What does it cost to align the spins of Fr²¹⁺?

The francium ion Fr²¹⁺ has 66 electrons and a fixed nucleus, with H = Σᵢ(−½∇ᵢ² − 87/rᵢ) + W (continuum, nonrelativistic, atomic units), where W sums 1/rᵢⱼ over 2145 pairs. Bound the lowest energy E(S) at total spin S = 0, 5, 10, 15, 20, 25, 28, 32 and 33, and compare it with the ground state's, E₀.

Bounds, including those on the percentage cost of full polarization, are rounded outwards (lower ones down, upper ones up). Gaps and percentages come from the printed numbers.

The Hartree–Fock determinant [Kr] 4d¹⁰ 4f¹⁴ 5s² 5p⁴ ³P gives E₀ ≤ −22313. A multiplet of spin S or more has a component with 33 + S electrons up and 33 − S down, which fill levels separately. Without W, shell n holds n² of each at −3784.5/n²:

S | up, by shell | down, by shell | Σ 1/(2n²) | E(S) ≥
0 | 1 + 4 + 9 + 16 + 3 | 1 + 4 + 9 + 16 + 3 | 103/25 | −31185
5 | 1 + 4 + 9 + 16 + 8 | 1 + 4 + 9 + 14 | 1639/400 | −31014
10 | 1 + 4 + 9 + 16 + 13 | 1 + 4 + 9 + 9 | 3233/800 | −30589
15 | 1 + 4 + 9 + 16 + 18 | 1 + 4 + 9 + 4 | 797/200 | −30163
20 | 1 + 4 + 9 + 16 + 23 | 1 + 4 + 8 | 1757/450 | −29553
25 | 1 + 4 + 9 + 16 + 25 + 3 | 1 + 4 + 3 | 89/24 | −28069
28 | 1 + 4 + 9 + 16 + 25 + 6 | 1 + 4 | 43/12 | −27123
32 | 1 + 4 + 9 + 16 + 25 + 10 | 1 | 113/36 | −23759
33 | 1 + 4 + 9 + 16 + 25 + 11 | 0 | 191/72 | −20079

This already excludes S = 33 for the ground state. Smearing the 66 electrons to Gaussians of width s lowers their repulsion, and their difference from a screening charge (charges q shaped like exp(−r²/a²)) has a positive Coulomb energy. Dropping that square gives Onsager's inequality W ≥ Σᵢu(rᵢ) − D, with u(r) = maxₛ[Σq erf(r/√(a² + s²))/r − 1/(√(2π)s)] and D = ΣΣqq′/√(π(a² + a′²)). That leaves independent electrons, whose lowest levels we add up. In −½∇² − 87/r + u with no condition on the spin, (q, a) = (2.3, 0.019), (8.6, 0.061), (19.6, 0.16), (34.7, 0.39) gives D ≤ 7464.35 and, per electron, the lower bounds 1s² −3332.60, 2s² −590.59, 2p⁶ −572.65, 3s² −160.60, 3p⁶ −151.59, 3d¹⁰ −134.30, 4s² −52.83, 4p⁶ −48.65, 4d¹⁰ −40.75, 4f¹⁴ −29.81, 5s² −23.58, 5p⁴ −21.86, so E₀ ≥ −15213.02 − 7464.35 ≥ −22678.

Refitting the screening for each S, and taking a determinant of that spin, brackets each excitation energy:

S | determinant | E(S) ≤ | E(S) ≥ | E(S) − E₀
0 | [Kr] 4d¹⁰ 4f¹⁴ 5s² 5p⁴ | −22313 | −22678 | 0 to 365
5 | [Kr] 4d¹⁰ 4f¹² 5s 5p³ 5d⁴ | −22286 | −22646 | 0 to 392
10 | [Kr] 4d¹⁰ 4f⁷ 5s 5p³ 5d⁵ 5f⁴ | −22211 | −22561 | 0 to 467
15 | [Kr] 4d⁵ 4f⁷ 5s 5p³ 5d⁵ 5f⁷ 6s 6p | −22062 | −22399 | 0 to 616
20 | [Ar] 3d⁹ 4s 4p³ 4d⁵ 4f⁷ 5s 5p³ 5d⁵ 5f⁷ 5g⁴ 6s 6p² | −21755 | −22073 | 240 to 923
25 | [Ne] 3s² 3p⁵ 3d⁵ 4s 4p³ 4d⁵ 4f⁷ 5s 5p³ 5d⁵ 5f⁷ 5g⁹ 6s 6p² | −21031 | −21317 | 996 to 1647
28 | [Ne] 3s 3p³ 3d⁵ 4s 4p³ 4d⁵ 4f⁷ 5s 5p³ 5d⁵ 5f⁷ 5g⁹ 6s 6p³ 6d² | −20520 | −20783 | 1530 to 2158
32 | 1s² 2s 2p³ 3s 3p³ 3d⁵ 4s 4p³ 4d⁵ 4f⁷ 5s 5p³ 5d⁵ 5f⁷ 5g⁹ 6s 6p³ 6d⁵ 6f | −18019 | −18223 | 4090 to 4659
33 | 1s 2s 2p³ 3s 3p³ 3d⁵ 4s 4p³ 4d⁵ 4f⁷ 5s 5p³ 5d⁵ 5f⁷ 5g⁹ 6s 6p³ 6d⁵ 6f² | −14592 | −14763 | 7550 to 8086

Here are the certificates for four of these rows. For S = 15, (q, a) = (3.1, 0.022), (11.2, 0.075), (24.7, 0.2), (26.6, 0.6) and D ≤ 6804.11 (the unrounded sum of self-energies near 174, 667, 1217, 470 and cross terms near 501, 429, 155, 1461, 556, 1172). For S = 20, (q, a) = (2.5, 0.02), (9.3, 0.065), (23.1, 0.18), (30.4, 0.59) and D ≤ 6442.61 (the unrounded sum of self-energies near 125, 531, 1183, 625 and cross terms near 386, 360, 145, 1267, 537, 1285). For S = 28, (q, a) = (2.5, 0.02), (9.5, 0.066), (18.6, 0.21), (34.8, 0.6) and D ≤ 5606.23 (the unrounded sum of self-energies near 125, 546, 657, 805 and cross terms near 389, 249, 164, 906, 618, 1149). For S = 33, (q, a) = (3.1, 0.034), (11.4, 0.12), (24.4, 0.32), (26.9, 0.74) and D ≤ 4687.73 (the unrounded sum of self-energies near 113, 432, 742, 390 and cross terms near 320, 265, 127, 918, 462, 919). Lower bounds on the filled levels:

subshell | S = 15 | S = 20 | S = 28 | S = 33
1s | 1↑ 1↓ −3346.36 | 1↑ 1↓ −3359.24 | 1↑ 1↓ −3395.15 | 1↑ −3490.41
2s | 1↑ 1↓ −604.32 | 1↑ 1↓ −615.07 | 1↑ 1↓ −646.34 | 1↑ −695.05
2p | 3↑ 3↓ −586.35 | 3↑ 3↓ −597.53 | 3↑ 3↓ −629.96 | 3↑ −685.78
3s | 1↑ 1↓ −173.61 | 1↑ 1↓ −181.09 | 1↑ −200.86 | 1↑ −220.94
3p | 3↑ 3↓ −164.66 | 3↑ 3↓ −172.43 | 3↑ −193.23 | 3↑ −215.39
3d | 5↑ 5↓ −147.56 | 5↑ 4↓ −155.99 | 5↑ −179.38 | 5↑ −204.57
4s | 1↑ 1↓ −62.08 | 1↑ −66.08 | 1↑ −74.42 | 1↑ −82.65
4p | 3↑ 3↓ −57.93 | 3↑ −62.01 | 3↑ −70.65 | 3↑ −79.48
4d | 5↑ −50.17 | 5↑ −54.43 | 5↑ −63.79 | 5↑ −73.30
4f | 7↑ −39.78 | 7↑ −44.36 | 7↑ −55.02 | 7↑ −64.36
5s | 1↑ −27.02 | 1↑ −28.58 | 1↑ −31.46 | 1↑ −34.93
5p | 3↑ −25.16 | 3↑ −26.70 | 3↑ −29.61 | 3↑ −33.22
5d | 5↑ −21.78 | 5↑ −23.29 | 5↑ −26.24 | 5↑ −29.91
5f | 7↑ −17.52 | 7↑ −18.95 | 7↑ −21.89 | 7↑ −25.21
5g | empty | 6↑ −14.56 | 9↑ −16.74 | 9↑ −19.36
6s | 1↑ −14.74 | 1↑ −15.41 | 1↑ −16.36 | 1↑ −17.57
6p | 1↑ −13.88 | empty | 3↑ −15.48 | 3↑ −16.71
6d | empty | empty | 2↑ −13.91 | 5↑ −15.08
6f | empty | empty | empty | 2↑ −12.86

So E(15) ≥ −15593.95 − 6804.11 ≥ −22399, E(20) ≥ −15629.80 − 6442.61 ≥ −22073, E(28) ≥ −15176.65 − 5606.23 ≥ −20783 and E(33) ≥ −10074.54 − 4687.73 ≥ −14763. As −22073 > −22313, every ground state of Fr²¹⁺ has S ≤ 19. S = 15 is not excluded: its determinant is 251 above the best one, but its gap is 337. Between neighbouring rows the bounds prove E(20) < E(25), E(25) < E(28), E(28) < E(32) and E(32) < E(33).

Each gap, split by evaluating the steps in the determinant, against its exchange energy X (uncertified):

S | gap | smearing loss | dropped square | the rest | X | gap/X
0 | 365 | 158 | 203 | 4 | 377 | 0.97
5 | 360 | 157 | 200 | 3 | 375 | 0.96
10 | 350 | 152 | 194 | 4 | 371 | 0.94
15 | 337 | 145 | 189 | 3 | 366 | 0.92
20 | 318 | 136 | 178 | 4 | 362 | 0.88
25 | 286 | 121 | 163 | 2 | 349 | 0.82
28 | 263 | 110 | 151 | 2 | 345 | 0.76
32 | 204 | 82 | 120 | 2 | 319 | 0.64
33 | 171 | 62 | 107 | 2 | 297 | 0.58

From S = 0 to 33 the antiparallel pairs, which no Fermi hole keeps apart, go from 1089 to 0, and the smearing loss from 42% to 21% of X. Full polarization costs between 33.8% and 35.7% of the total binding energy.